Is there a complete gap above band 2 of a body-centred tetragonal lattice with space group I4₁/amd?

An atom in the infinite continuum has H = −∇² + V with

V = −(cos x cos z − sin y sin z) + 2 cos x sin y sin 2z.

The coordinates are the phases bᵢ·r of the conventional cell's reciprocal basis, so ∇² = ∂x² + ∂y² + 0.25∂z², with energies in units of ħ²b₁²/2m. Reciprocal vectors G = (h, j, l) have integer entries with h + j + l even, and |G|² = h² + j² + 0.25l². Bound Δ = min E₃(k) − max E₂(k), over the whole Brillouin zone of the primitive cell.

Bounds are rounded outwards (lower ones down, upper ones up), and squared distances are rounded up. Percentages and bounds on Δ come from the printed numbers, unless marked “before rounding” or “by slope”.

Term by term V ≥ −(1×2 + 2×1) = −4, and subdividing the cell proves V ≥ v = −3.42. Treated as separate oscillators (uncertified), the wells give Δ ≈ 1.9.

well at (in units of π) | per primitive cell | V | curvatures κ | quanta √(2κ) | lowest level
(0, 3/2, 1/4) | 2 | −3.41 | 2.35, 2.71, 2.71 | 2.17, 2.33, 2.33 | 0.01
(0, 1/2, 3/4) | 2 | −0.59 | 1.29, 1.29, 1.65 | 1.61, 1.61, 1.82 | 1.93

Symmetry and time reversal leave 1/16 of the zone, a polyhedron with corners Γ = (0, 0, 0), (0, 0, 1), (5/8, 0, 0), (3/8, 0, 1), (1/2, 1/2, 0), (5/8, 3/8, 0), (3/8, 3/8, 1) and (1/2, 1/2, 1/2), where |k|² ≤ 9/16. Plane waves up to a cutoff give upper bounds. On the rest H(k) ≥ d(G) = (|G| − |k|max)² − 3.42. If every d exceeds 0.8, subtracting Σ V|G⟩⟨G|V/(d − 0.8) over them (Schur) gives a lower matrix, whose levels below 0.8 are lower bounds at every k. Where a coarse search puts the edges, the two matrices give:

G² up to | waves | least d | E₂ at Γ | E₃ at (5/8, 0, 0)
3.25 | 31 | (√4 − 0.750)² − 3.42 ≈ −1.9 | ≤ −0.227, no lower bound | ≤ 0.560, no lower bound
6 | 69 | (√7.25 − 0.750)² − 3.42 ≈ 0.4 | ≤ −0.362, no lower bound | ≤ 0.452, no lower bound
10 | 131 | (√11 − 0.750)² − 3.42 ≈ 3.2 | [−0.3955, −0.3863] | [0.412, 0.429]
16 | 265 | (√17 − 0.750)² − 3.42 ≈ 8.0 | [−0.38888, −0.38868] | [0.42362, 0.42387]

With 265 waves, the symmetry points and corners show that Δ ≤ 0.424 + 0.389 = 0.813:

k | levels for V = 0 | lower bands, roughly | E₂ | E₃
Γ | 0, 1 (×2) | −0.75 | [−0.389, −0.388] | [0.486, 0.487]
(0, 0, 1) | 1/4 (×2), 1 (×4) | −0.60 | [−0.603, −0.602] | [0.667, 0.668]
(1/2, 0, 1/2) | 5/16 (×2), 13/16 (×2) | −0.66 | [−0.498, −0.497] | [0.503, 0.505]
(1/2, 1/2, 0) | 1/2 (×2), 3/4 (×4) | −0.57 | [−0.575, −0.574] | [0.517, 0.518]
(1/2, 1/2, 1/2) | 9/16 (×4) | −0.57 | [−0.575, −0.573] | [0.502, 0.504]
(5/8, 0, 0) | 0.39 (×3) | −0.64 | [−0.538, −0.537] | [0.423, 0.424]
(5/8, 3/8, 0) | 17/32 (×4) | −0.58 | [−0.579, −0.577] | [0.500, 0.502]

In between, use that H(k) − |k|² is affine in k. Cut the domain into five cells and freeze the two lowest states of each centre. Their top Ritz value is at least E₂ and convex in k, so the corners prove E₂ ≤ −0.028:

corners | top Ritz value there
Γ, (0, 0, 1), (3/8, 0, 1), (3/8, 3/8, 1) | −0.157, −0.532, −0.494, −0.434
Γ, (1/2, 1/2, 0), (5/8, 3/8, 0), (1/2, 1/2, 1/2) | −0.028, −0.530, −0.512, −0.496
Γ, (5/8, 0, 0), (3/8, 0, 1), (3/8, 3/8, 1) | −0.156, −0.290, −0.459, −0.405
Γ, (5/8, 0, 0), (3/8, 3/8, 1), (1/2, 1/2, 1/2) | −0.118, −0.320, −0.430, −0.459
Γ, (5/8, 0, 0), (5/8, 3/8, 0), (1/2, 1/2, 1/2) | −0.079, −0.425, −0.505, −0.423

For E₃, cut the domain afresh, and in each cell add to the lower matrix a large multiple of the projector on the centre's two lowest states. That has rank two, so the least eigenvalue μ is still at most E₃. For any point c, μ − |k − c|² is concave in k, so its least value at the corners bounds the whole cell. With rounded entries this gives E₃ ≥ 0.188:

corners | μ there | c | squared distance to c | least difference
Γ, (0, 0, 1), (3/8, 0, 1), (3/8, 3/8, 1) | 0.303, 0.619, 0.387, 0.386 | (0.16, 0.16, 0.42) | 0.096, 0.136, 0.156, 0.177 | 0.207
Γ, (1/2, 1/2, 0), (5/8, 3/8, 0), (1/2, 1/2, 1/2) | 0.467, 0.506, 0.463, 0.440 | (0.27, 0.26, 0.23) | 0.154, 0.124, 0.153, 0.129 | 0.310
Γ, (5/8, 0, 0), (3/8, 0, 1), (3/8, 3/8, 1) | 0.374, 0.287, 0.384, 0.377 | (0.38, 0.12, 0.31) | 0.183, 0.099, 0.134, 0.185 | 0.188
Γ, (5/8, 0, 0), (3/8, 3/8, 1), (1/2, 1/2, 1/2) | 0.409, 0.325, 0.401, 0.443 | (0.38, 0.12, 0.33) | 0.187, 0.102, 0.178, 0.167 | 0.222
Γ, (5/8, 0, 0), (5/8, 3/8, 0), (1/2, 1/2, 1/2) | 0.468, 0.386, 0.481, 0.403 | (0.38, 0.2, 0.2) | 0.195, 0.111, 0.101, 0.127 | 0.273

Conversely, E₂ ≥ −0.38888 at Γ and E₃ ≤ 0.41596 at (35/64, 0, 0), found by the bisection below, so Δ ≤ 0.80484. The slack is the distance to that, as a share of its size. Now bisect the worst cell repeatedly, each half keeping its parent's bound if that is better. Here the corner values and distances aren't rounded. For comparison, the last column uses only that √(E + 3.42) has slope at most 1 in k, with at least as many cells.

cells | max E₂ ≤ | min E₃ ≥ | Δ ≥ | slack | time | Δ ≥, by slope
5 + 5 | −0.028 | 0.191 | 0.219 | 73% | 0.2 s | −2.946
8 + 8 | −0.126 | 0.223 | 0.349 | 57% | 0.4 s | −2.323
40 + 40 | −0.356 | 0.384 | 0.740 | 8.1% | 2.6 s | −0.936
200 + 200 | −0.38853 | 0.41540 | 0.80393 | 0.11% | 13 s | −0.154

So 0.80393 ≤ Δ ≤ 0.80484, and the gap is complete. Before rounding, the cutoff's uncertainty in the two levels behind the upper bound makes up 46% of this interval. Discarding the cells whose bounds rule them out puts the minimum within 0.22 of (35/64, 0, 0), up to symmetry. The symmetry points and corners alone overestimate Δ by at least 0.423 + 0.388 − 0.8049 = 0.0061. The oscillator estimate is about 2.4 times the gap.

The same proof at other depths gives:

V scaled by | max E₂ | min E₃ | Δ
0.25 | [0.851, 0.853] | [0.460, 0.463] | [−0.393, −0.388]
0.5 | [0.499, 0.500] | [0.499, 0.501] | [−0.001, 0.002]
0.75 | [0.075, 0.080] | [0.491, 0.492] | [0.411, 0.417]
1 | [−0.38888, −0.38853] | [0.41540, 0.41596] | [0.80393, 0.80484]

The gap opens between 0.25 and 0.75 times this depth.